Contact forces on a line: energy bounds for AAB, AAC and AABC with masses 1 : 2 : 6

Particles on a continuous line, at zero total momentum, have H = Σpᵢ²/2mᵢ − Σgᵢⱼ δ(xᵢ − xⱼ), with ħ = 1, masses m_A = 1, m_B = 2 and m_C = 6, and couplings g_AA = 3, g_AB = 4, g_AC = 4 and g_BC = 4. Like particles are bosons. Bound the bottom E of the spectrum of AAB, AAC and AABC, and test its stability.

Bounds given as decimals are rounded outwards (lower ones down, upper ones up), and decimal values of ε down. Percentages come from the printed numbers.

Pairs. If the kinetic energy is shared out as Σaᵢⱼpᵢⱼ², with pᵢⱼ conjugate to xᵢ − xⱼ, each attractive pair contributes at least −g²/4a. With μ the reduced mass, the naive a = 1/[2μ(N − 1)], for N particles, drops the pairs' overall motion, and Hall and Post's a = (mᵢ + mⱼ)/(2μΣm) does not. Their optimized version also mixes spectators' momenta into each pᵢⱼ (particles are numbered alphabetically). Percentages are gaps to the best upper bound, relative to its size.
For AAB, the attractive pairs AA and AB get a = (1/2, 3/8) and E ≥ −9/2 + 2 × (−32/3) = −155/6 (54%), or a = (1/2, 9/16) and E ≥ −9/2 + 2 × (−64/9) = −337/18 (11%). Optimizing gained nothing, once the mixing was rounded to simple fractions.
For AAC, the attractive pairs AA and AC get a = (1/2, 7/24) and E ≥ −9/2 + 2 × (−96/7) = −447/14 (55%), or a = (1/4, 49/96) and E ≥ −9 + 2 × (−384/49) = −1209/49 (20%). With p₁₂ = (p₁ − p₂)/2 and p₁₃ = (p₁ − p₃)/2 − (2/7)p₂, the shares can be a = (0.4417, 0.4521), rounded down, and E ≥ −22.79 (11%).
For AABC, the attractive pairs AA, AB, AC and BC get a = (1/3, 1/4, 7/36, 1/9) and E ≥ −27/4 + 2 × (−16) + 2 × (−144/7) − 36 = −3245/28 (85%), or a = (1/5, 9/40, 49/120, 4/15) and E ≥ −45/4 + 2 × (−160/9) + 2 × (−480/49) − 15 ≥ −81.40 (30%). With p₁₂ = (p₁ − p₂)/2, p₁₃ = (p₁ − p₃)/2 − (7/40)(p₂ + p₄), p₁₄ = (p₁ − p₄)/2 − (5/17)(p₂ + p₃) and p₃₄ = (p₃ − p₄)/2 − (3/20)(p₁ + p₂), the shares can be a = (0.29330, 0.34530, 0.31083, 0.23403), rounded down, and E ≥ −73.67 (18%).

Orderings. Cut space into the orderings of the particles, and split each contact's g into shares y and y′ for the two orderings that meet there. In one ordering, give the particles numbers u that step up by y from left to right. Completing the squares |∂ᵢΨ + 2mᵢuᵢΨ|², with Σmu shifted to 0, absorbs those shares and leaves the energy ε = −2[Σmu² − (Σmu)²/Σm], so E ≥ min ε. One choice is y = g/2. Another is Barta's, 2mᵢuᵢ = −∂ᵢ ln ψ for ψ = exp(−Σκᵢⱼ|xᵢ − xⱼ|) with κ = μg, and then ε is ψ's local energy. Mirror images are counted together.
For AAB, κ = 3/2 (AA) and 8/3 (AB).
ordering | ε for y = g/2 | 2mu from ψ | its ε
AAB | −139/8 | −25/6, −7/6, 16/3 | −593/36
ABA | −16 | −25/6, 0, 25/6 | −625/36
Halving is limited by AAB, where u = (0, 3/2, 7/2) and E ≥ −2[107/4 − (17/2)²/4] = −139/8 (3.3%). Barta's choice is limited by ABA, and gives E ≥ −625/36 (3.2%).
For AAC, κ = 3/2 (AA) and 24/7 (AC).
ordering | ε for y = g/2 | 2mu from ψ | its ε
AAC | −399/16 | −69/14, −27/14, 48/7 | −17.93
ACA | −16 | −69/14, 0, 69/14 | −24.30
Halving is limited by AAC, where u = (0, 3/2, 7/2) and E ≥ −2[303/4 − (45/2)²/8] = −399/16 (21%). Barta's choice is limited by ACA, and gives E ≥ −24.30 (18%).
For AABC, κ = 3/2 (AA), 8/3 (AB), 24/7 (AC) and 6 (BC).
ordering | ε for y = g/2 | 2mu from ψ | its ε
AABC | −1441/20 | −319/42, −193/42, −2/3, 90/7 | −53.29
AACB | −961/20 | −319/42, −193/42, 6/7, 34/3 | −71.58
ABAC | −464/5 | −319/42, −6, 31/42, 90/7 | −51.90
ABCA | −244/5 | −319/42, −6, 6, 319/42 | −69.69
ACAB | −336/5 | −319/42, −6, 95/42, 34/3 | −66.52
BAAC | −1981/20 | −34/3, −95/42, 31/42, 90/7 | −48.72
Halving is limited by BAAC, where u = (0, 2, 7/2, 11/2) and E ≥ −2[791/4 − (77/2)²/10] = −1981/20 (58%). Barta's choice is limited by AACB, and gives E ≥ −71.58 (14%).

Best shares. Maximizing min ε, with y + y′ ≥ g at each contact, is a convex problem, whose solution is rounded here. The last column compares its multipliers with the orderings' probabilities in the best one-term trial state shown below, each rounded so that they add up to 1. For AAB:
ordering | y | ε | probability
AAB | 1.5, 1.949 | −16.82 | 0.603 / 0.610
ABA | 2.051, 2.051 | −16.83 | 0.397 / 0.390
So E ≥ −16.83, and with six decimals in y, E ≥ −16.8221 (0.0095%, 0.04 s).
For AAC:
ordering | y | ε | probability
AAC | 1.5, 1.727 | −20.66 | 0.550 / 0.575
ACA | 2.273, 2.273 | −20.67 | 0.450 / 0.425
So E ≥ −20.67, and with six decimals in y, E ≥ −20.661 (0.33%, <0.01 s).
For AABC:
ordering | y | ε | probability
AABC | 1.5, 2.13, 1.58 | −62.62 | 0.144 / 0.156
AACB | 1.5, 2.31, 2.42 | −62.81 | 0.205 / 0.198
ABAC | 2.24, 1.87, 1.13 | −62.87 | 0.125 / 0.133
ABCA | 2.25, 2, 2.87 | −62.81 | 0.271 / 0.253
ACAB | 2.85, 1.69, 1.75 | −62.75 | 0.176 / 0.170
BAAC | 1.76, 1.5, 1.15 | −62.63 | 0.079 / 0.090
So E ≥ −62.87, and with six decimals in y, E ≥ −62.77 (0.40%, 0.03 s).

Upper bounds. The state exp(−Σ c × gap between neighbours) is continuous if each rate c depends only on the two groups that the gap separates, and an ordering then has weight Π1/c, as does its mirror image.
For AAB, ψ has c = 25/6 (A|AB) and 16/3 (B|AA), and the weighted mean of its ε gives E ≤ −16.81. A sum of six such terms gives −16.8205 (0.06 s).
For AAC, ψ has c = 69/14 (A|AC) and 48/7 (C|AA), and the weighted mean of its unrounded ε gives E ≤ −575/28. Rates (4.8, 7.1) give −20.576, and a sum of six such terms gives −20.594 (0.2 s).
For AABC, ψ has c = 319/42 (A|ABC), 34/3 (B|AAC), 90/7 (C|AAB), 256/21 (AA|BC) and 571/42 (AB|AC), and the weighted mean of its unrounded ε gives E ≤ −62.22. Rates (7.4, 11, 14, 12, 14) give −62.38, and a sum of six such terms gives −62.52 (4.4 s).

Result. The same method bounds the fragments, whose energies are the break-up thresholds. For AAB, −16.8221 ≤ E ≤ −16.8205. The thresholds obey E(AB) ≥ −16/3 and E(AA) ≥ −9/4, so AAB is stable by at least 11. For AAC, −20.661 ≤ E ≤ −20.594. The thresholds obey E(AC) ≥ −48/7 and E(AA) ≥ −9/4, so AAC is stable by at least 13. For AABC, −62.77 ≤ E ≤ −62.52. The thresholds obey E(ABC) ≥ −31.97, E(AAC) ≥ −20.67, E(AAB) ≥ −16.83 and E(BC) + E(AA) ≥ −14.25, and the rest are no lower than the last, so AABC is stable by at least 30.